A moment hierarchy for spins 5/2 on an octagonal prism

All 16 sites have spin s = 5/2. H = Σ J Sᵢ·Sⱼ over 24 bonds:
J = 1 on the path 1–2–…–8, the path 9–10–…–16, 1–8, 1–9, 2–10, 3–11, 4–12, 5–13, 6–14, 7–15, 8–16, 9–16
It has 2.8×10¹² states and 32 site symmetries. Enclose its ground-state energy E₀.

Bounds are rounded outwards (lower ones down, upper ones up). Gaps and percentages come from the printed bounds.

Luttinger–Tisza. The matrix J has det(x − J) = (x + 3)(x + 1)³(x − 1)³(x − 3)(x² + 2x − 1)²(x² − 2x − 1)². Its lowest eigenvalue is −3, so J + μ ⪰ 0 for μ = 3. Then H + ½Σ μSᵢ² is a sum of squares, and E₀ ≥ −½Σ μ s(s+1) = −½(16×3×8.75) ≥ −210.00. With s² instead, unentangled states have ⟨H⟩ ≥ −150.00.

Or split H into solvable pieces and their symmetry images, and add up the minima. S(A) sums the spins on the sites A:
  0.5 S₁·S(2,8,9) ≥ −0.5×(5/2)×(15/2 + 1) = −10.625 [16 images]
Pairs in several pieces get their full J: 2×0.5 = 1 on 1–2, 1–9 (and pairs equivalent by symmetry). So E₀ ≥ −16×10.625 = −170. Luttinger–Tisza's optimum would make 0.5 S₁·S(2,8,9) ≈ −13.1, below its minimum.

Matrix-product states of spin 0 keeping 10, 30, 100 and 300 multiplets (31 s) certify E₀ ≤ −164.03, −165.19, −165.304 and −165.306. From below, minimize ⟨H⟩ over moments that obey ⟨O†O⟩ ≥ 0 for O in a growing span of operators, and two commutator conditions that any ground state meets. Quadratics are Sᵢ·Sⱼ, Sᵢ×Sⱼ and the symmetric traceless tensors SᵢᵃSⱼᵇ (also with i = j). Gaps are relative to the best trial energy, −165.306:
  the identity and the 16 spins, which is Luttinger–Tisza with the best μ (9 moments, <0.1 s): E₀ ≥ −210.00, gap 27%
  + quadratics on the 24 bonds (73 moments, 0.1 s): E₀ ≥ −166.32, gap 0.61%
  + quadratics on 56 pairs within distance 2 (188 moments, 0.3 s): E₀ ≥ −165.94, gap 0.38%
  + quadratics on all 120 pairs (296 moments, 0.7 s): E₀ ≥ −165.60, gap 0.18%
  + ⟨[H, Sᵢ·Sⱼ×Sₖ]⟩ = 0 (296 moments, 0.4 s): E₀ ≥ −165.59, gap 0.17%
  + ⟨[O†, [H, O]]⟩ ≥ 0 (296 moments, 1 s): E₀ ≥ −165.51, gap 0.12%
  + Sᵢ(Sⱼ·Sₖ) and Sᵢ·Sⱼ×Sₖ on connected sites (953 moments, 3 s): E₀ ≥ −165.336, gap 0.018%
So −10.3335 ≤ E₀/16 ≤ −10.3316. Entanglement gains at least −150 + 165.306 = 15.306, and the enclosure's width, 0.03, is 0.20% of that.

The quadratics gain 44.4 in reaching −165.60. That bound falls to −168.90 (7% of the gain lost) without Sᵢ·Sⱼ, falls to −195.18 (67% of the gain lost) without Sᵢ×Sⱼ and barely changes without the tensors.

Uncertified mean ⟨Sᵢ·Sⱼ⟩ in the last relaxation (trial state in brackets), for 104 of the 120 pairs:
  distance 1: −6.85 (−6.85) on 16 pairs like 1–2, −6.97 (−6.96) on 8 pairs like 1–9
  distance 2: 5.75 (5.75) on 16 pairs like 1–3, 6.04 (6.04) on 16 pairs like 1–10
  distance 3: −5.53 (−5.54) on 16 pairs like 1–4, −5.74 (−5.75) on 16 pairs like 1–11
  distance 4: 5.40 (5.41) on 8 pairs like 1–5
  distance 5: −5.44 (−5.45) on 8 pairs like 1–13
The pieces' gap of 2.8% arises as the trial state's unrounded correlations give 0.5 S₁·S(2,8,9) ≈ −10.33 against −10.625.

With ⟨H⟩ at most the trial energy, quadratics and commutators certify that in any ground state ⟨Sᵢ·Sⱼ⟩, averaged over the 16 pairs like 1–2, is in [−6.88, −6.82], below the unentangled limit −6.25. Likewise S(S+1) ≤ 1.2, so the total spin is 0. As no loop is frustrated, Lieb–Mattis agrees.